A massless particle in a rounded cone in one dimension: local-energy bounds for a nonlocal operator

In the continuum in one dimension (ħ = c = 1), H = |p| + V(r), where |p| = √(−∇²), r = |x| and V = 100√(1 + r²). Bound the lowest level E for even parity and odd parity. Gaps are relative to the kinetic energy.

Bounds are rounded outwards (lower ones down, upper ones up). Gaps come from the printed numbers.

Dividing out x turns the odd sector into the radial problem in D = 3 dimensions, and the even one has D = 1. The kernel of |p| is negative off the diagonal, so Barta's inequality survives: E ≥ inf L, with L = V + (|p|ψ)/ψ, for any positive ψ. Take ψ = z^h Q(z), with z = a²/(a² + r²), h = (D + 1)/2 and a polynomial Q. Since z^h is the Poisson kernel, |p| acts on it by a derivative in a, and further derivatives give |p|z^(h+j) = z^h Tⱼ(z)/a, with T₀ = 2hz − 1 and Tⱼ₊₁ = Tⱼ + [Tⱼ/2 − (1 − z)(hTⱼ + zTⱼ′)]/(h + j). For each number of terms, a is chosen anew and linear programs choose Q, which is rounded to integers, and interval arithmetic proves each infimum. The tables show L at a few radii, the Ritz upper bound from the same functions, and the gap between the two bounds.

For even parity, D = 1, and the recursion starts with T₀ = −1 + 2z, T₁ = −1/2 − 2z + 4z², T₂ = −3/8 − 3z/4 − 3z² + 6z³ and T₃ = −5/16 − z/2 − z² − 4z³ + 8z⁴.
- a = 0.3 and Q = 1 give L = V + (−10 + 20z)/3 ≥ 103.11, tightest at r ≈ 0.14. This ψ has ⟨|p|⟩ = 5/3 and ⟨V⟩ ≈ 103.593.
- a = 0.4 and Q = 1 + 2004z give L = V + (−5015 − 20030z + 40080z²)/(2Q) ≥ 103.41, tightest at r ≈ 0.19.
- a = 0.6 and Q = 11 − 42z + 50z² give L = V + (−175 + 1370z − 6360z² + 6000z³)/(12Q) ≥ 103.662, tightest at r = 0.
- a = 0.5 and Q = 8 − 47z + 108z² − 36z³ give L = V + (−55 + 188z − 1904z² + 3168z³ − 1152z⁴)/(2Q) ≥ 103.71, tightest at r ≈ 0.17.
- a = 0.5 and Q = 1 + 868z − 4562z² + 16213z³ − 12922z⁴ + 3360z⁵ give L ≥ 103.7256, tightest at r ≈ 0.081 and 0.26.
terms | L(0.02) | L(0.06) | L(0.12) | L(0.25) | L(0.6) | lower | upper | gap | lower bound's time
1 | 103.32 | 103.26 | 103.13 | 103.68 | 114.62 | 103.11 | 105.260 | 87% | 8 ms
2 | 103.74 | 103.68 | 103.53 | 103.53 | 110.64 | 103.41 | 103.755 | 14% | 0.2 s
3 | 103.662 | 103.663 | 103.667 | 103.704 | 105.619 | 103.662 | 103.7603 | 4.0% | 0.2 s
4 | 103.712 | 103.712 | 103.712 | 103.718 | 103.871 | 103.71 | 103.7288 | 0.76% | 0.2 s
6 | 103.7258 | 103.7257 | 103.7258 | 103.7257 | 103.7326 | 103.7256 | 103.72712 | 0.062% | 0.4 s
With up to eight terms Ritz reaches 103.72711, which leaves a gap of 0.061% of the kinetic energy, itself about 2.47.

For odd parity, D = 3, and the recursion starts with T₀ = −1 + 4z, T₁ = −1/4 − 2z + 6z², T₂ = −1/8 − z/2 − 3z² + 8z³ and T₃ = −5/64 − z/4 − 3z²/4 − 4z³ + 10z⁴.
- a = 0.3 and Q = 1 give L = V + (−10 + 40z)/3 ≥ 107.6, tightest at r ≈ 0.26. This ψ has ⟨|p|⟩ = 5 and ⟨V⟩ ≈ 104.213.
- a = 0.4 and Q = 1 + 3276z give L = V + (−2050 − 16370z + 49140z²)/Q ≥ 107.97, tightest at r ≈ 0.27.
- a = 0.6 and Q = 7 − 28z + 32z² give L = V + (−20 + 340z − 1320z² + 1280z³)/(3Q) ≥ 108.451, tightest at r ≈ 0.17.
- a = 0.5 and Q = 11 − 70z + 149z² − 59z³ give L = V + (−481 + 7952z − 52656z² + 91392z³ − 37760z⁴)/(32Q) ≥ 108.515, tightest at r ≈ 0 and 0.26.
- a = 0.5 and Q = 1 + 1929z − 14134z² + 41503z³ − 35658z⁴ + 10183z⁵ give L ≥ 108.5379, tightest at r ≈ 0.14 and 0.31.
terms | L(0.04) | L(0.12) | L(0.25) | L(0.5) | L(1.2) | lower | upper | gap | lower bound's time
1 | 109.85 | 108.88 | 107.61 | 112.00 | 153.66 | 107.6 | 109.213 | 29% | 5 ms
2 | 109.30 | 108.80 | 107.99 | 111.06 | 146.48 | 107.97 | 108.586 | 11% | 0.1 s
3 | 108.481 | 108.459 | 108.473 | 108.515 | 156.88 | 108.451 | 108.6174 | 2.9% | 0.2 s
4 | 108.518 | 108.530 | 108.516 | 108.585 | 154.70 | 108.515 | 108.5473 | 0.57% | 0.3 s
6 | 108.5460 | 108.5384 | 108.5395 | 108.5564 | 142.62 | 108.5379 | 108.54224 | 0.077% | 0.4 s
With up to eight terms Ritz reaches 108.54217, which leaves a gap of 0.076% of the kinetic energy, itself about 5.65.

The step from even parity to odd parity is between 4.8107 and 4.8166.